The 5gγ level of an electron and the charges 3 and −2 at R = 30 bohr

An electron in ℝ³ has H = −½Δ − 3/r_A + 2/r_B in atomic units, with A and B fixed 30 apart. In ξ = (r_A+r_B)/30 and η = (r_B−r_A)/30, 5gγ has axial angular momentum m = 4, no node in ξ and no node in η. We enclose the 5gγ eigenvalue E.

Bounds are rounded outwards (lower ones down, upper ones up). Gaps and percentages come from the printed numbers, unless stated otherwise.

At R = 0 the level is the 5g state of charge 1, at −1/50. At large R, 5gγ becomes A's n = 5 parabolic state with n₁ = 0, n₂ = 0, at −9/50. The multipole series −9/50 + 2/R − 200/(3R³) estimates −0.11580, without proof.

With E = −(1/450)p², 2r_Ar_B(H−E) splits into
X = −∂(ξ²−1)∂ + 16/(ξ²−1) + p²(ξ²−1) − 30ξ on ξ > 1 and Y = −∂(1−η²)∂ + 16/(1−η²) + p²(1−η²) − 150η on |η| < 1.
Let α be X's lowest eigenvalue, and β Y's lowest. Both grow with p, and they cancel at the p of 5gγ. So any p and λ with α ≥ λ ≥ −β prove E ≥ −(1/450)p², and the reverse inequalities prove the reverse.

For a lower bound take p = 7.25 and λ = 37.5, and put ν = 30/2p = 60/29 and x = 14.5(ξ−1). Expand in Laguerre functions, f = x² e^(−x/2) Σ cₖLₖ⁽⁴⁾(x), whose squared norms go as the binomials C(k+4,4). X is the diagonal 29(k+5/2) − ν(ν−1) − 30, plus D†D with D = x d/dx + x/2 − 31/29, minus 116/(x+29). D†D is a sum of squares that link neighbouring k. The last term is −4 plus more squares, since f²x/(x+29) is the minimum of (f−d)² + xd²/29 over a second series d with coefficients dₖ. Dropping the squares that reach k ≥ 2 can only lower X − 37.5. It leaves a diagonal tail ≥ 56.7 and this form, exact in the proof and rounded here:
−1.212c₀² + 138.9c₁² + (−0.9310c₀ + 5c₁)² + 4(c₀ − d₀)² + 20(c₁ − d₁)² + 0.6897(d₀ − d₁)².
Gaussian elimination, here and below on the exact form, gives the pivots 4.69 (d₀), 0.243 (c₀), 19.2 (d₁), 44.0 (c₁). Each negative one counts an eigenvalue under λ, and with no negative pivot, α ≥ 37.5.

On series Σ (2l+1)uₗPₗ⁽⁴⁾(η) of associated Legendre functions, Y + 37.5 has the form Σ C(l+4,8)[(2l+1)(l²+l−112.5)uₗ² + 150(l+5)(uₗ−uₗ₊₁)² + 52.5625(l+5)(l+6)(uₗ−uₗ₊₂)²/(2l+3)]. Dropping the squares that reach l ≥ 14 leaves a tail ≥ 97.5 and this symmetric 10×10 band matrix:
l | diagonal | to l+1 | to l+2 | pivot
4 | 947.6 | −1350 | −430.1 | 948
5 | 10685 | −13500 | −4003 | 8762
6 | 67752 | −74250 | −20815 | 44826
7 | 315001 | −297000 | −79586 | 167899
8 | 1.191×10⁶ | −965250 | −249229 | 515521
9 | 3.874×10⁶ | −2702700 | −676479 | 1.39×10⁶
10 | 1.120×10⁷ | −6756750 | −1.647×10⁶ | 3.48×10⁶
11 | 2.944×10⁷ | −15444000 | −3.680×10⁶ | 9.11×10⁶
12 | 6.391×10⁷ | −32818500 | – | 2.18×10⁷
13 | 8.212×10⁷ | – | – | 4.88×10⁶
With no negative pivot, β ≥ −37.5 and E ≥ −(1/450)(7.25)² ≥ −0.1169.

For an upper bound keep every square, but set the coefficients with k ≥ 2 or l ≥ 14 to zero, which can only raise α and β. At p = 7.2, λ = 37.5 and ν = 25/12, X − 37.5 gives
−1.757c₀² + 135.2c₁² + (−0.9167c₀ + 5c₁)² + 5(−1.917c₁)² + 4(c₀ − d₀)² + 20(c₁ − d₁)² + 0.6944(d₀ − d₁)² + 4.167d₁²,
which is about −0.22 at (d₀, c₀, d₁, c₁) = (1, 1, 0, 0), so α < 37.5. Y + 37.5 gives Σ C(l+4,8)[(2l+1)(l²+l−112.5)uₗ² + 150(l+5)(uₗ−uₗ₊₁)² + 51.84(l+5)(l+6)(uₗ−uₗ₊₂)²/(2l+3)]:
l | diagonal | to l+1 | to l+2 | pivot
4 | 941.6 | −1350 | −424.1 | 942
5 | 10630 | −13500 | −3948 | 8695
6 | 67460 | −74250 | −20529 | 44378
7 | 313852 | −297000 | −78492 | 165470
8 | 1.188×10⁶ | −965250 | −245803 | 502849
9 | 3.863×10⁶ | −2702700 | −667181 | 1.31×10⁶
10 | 1.117×10⁷ | −6756750 | −1.624×10⁶ | 3.01×10⁶
11 | 2.938×10⁷ | −15444000 | −3.629×10⁶ | 5.53×10⁶
12 | 7.144×10⁷ | −32818500 | – | −1.62×10⁶
13 | 1.626×10⁸ | – | – | 1.46×10⁹
With one negative pivot, β < −37.5 and E < −0.1152.

Keeping N Laguerre and L Legendre terms, and tuning p, gives these bounds on E. The spreads are the distances between the two bounds on α, and on β, at the true p.
N | L | α spread | β spread | lower | upper | gap/(−E) | time
0 | 0 | – | – | −0.598 | none | – | 6 ms
2 | 2 | 0.03 | 145 | −0.507 | −0.044 | 398% | 7 ms
2 | 4 | 0.03 | 79 | −0.368 | −0.088 | 241% | 7 ms
2 | 6 | 0.03 | 36 | −0.229 | −0.109 | 103% | 8 ms
2 | 8 | 0.03 | 6 | −0.131 | −0.115 | 14% | 9 ms
2 | 10 | 0.03 | 0.2 | −0.11666 | −0.11624 | 0.36% | 9 ms
3 | 12 | 0.0006 | 0.004 | −0.1162862 | −0.1162780 | 0.0071% | 10 ms
4 | 14 | 2×10⁻⁵ | 4×10⁻⁵ | −0.11627893 | −0.11627881 | 0.00010% | 9 ms
5 | 16 | 5×10⁻⁷ | 3×10⁻⁷ | −0.1162788256 | −0.1162788239 | 1.5×10⁻⁶% | 10 ms
The first row, with no squares, solves 10p + 15/p − 225/p² = 164. With long cuts but one whole group of squares omitted, the bound is −0.199 without 150(1−η) (71% too low), −0.193 without p²(1−η²) (66% too low), −0.1177 without D†D (1.2% too low) and −0.1174 without the differences of the dₖ (0.96% too low). The estimate −0.11580 was 0.41% too high.

Uncertified, the eigenfunctions of X and Y for 5gγ have ⟨ξ⟩ = 1.327, ⟨ξ²⟩ = 1.782, ⟨η⟩ = 0.766 and ⟨η²⟩ = 0.597. So ⟨1/r_A⟩ = (1/15)(1.327 + 0.766)/(1.782 − 0.597) = 0.118, ⟨1/r_B⟩ = (1/15)(1.327 − 0.766)/(1.782 − 0.597) = 0.0316. Their unrounded values give ⟨−½Δ⟩ = 0.174 and, by the virial theorem, dE/dR = −0.0019.

Changing the number of ξ nodes from 0, cuts that reach a gap of 0.01% before rounding give:
level | ξ, η nodes | p | N | L | E
5gγ | 0, 0 | 7.2 | 3 | 12 | [−0.11629, −0.11627]
6gγ | 1, 0 | 5.6 | 5 | 12 | [−0.068884, −0.068881]
7gγ | 2, 0 | 4.4 | 7 | 11 | [−0.043349, −0.043345]
8gγ | 3, 0 | 3.6 | 9 | 11 | [−0.028773, −0.028771]
9gγ | 4, 0 | 3.0 | 11 | 11 | [−0.020022, −0.020020]
Written as −1/(2(n−δ)²), their midpoints have the quantum defects δ ≈ 2.926, 3.306, 3.604, 3.831 and 4.003.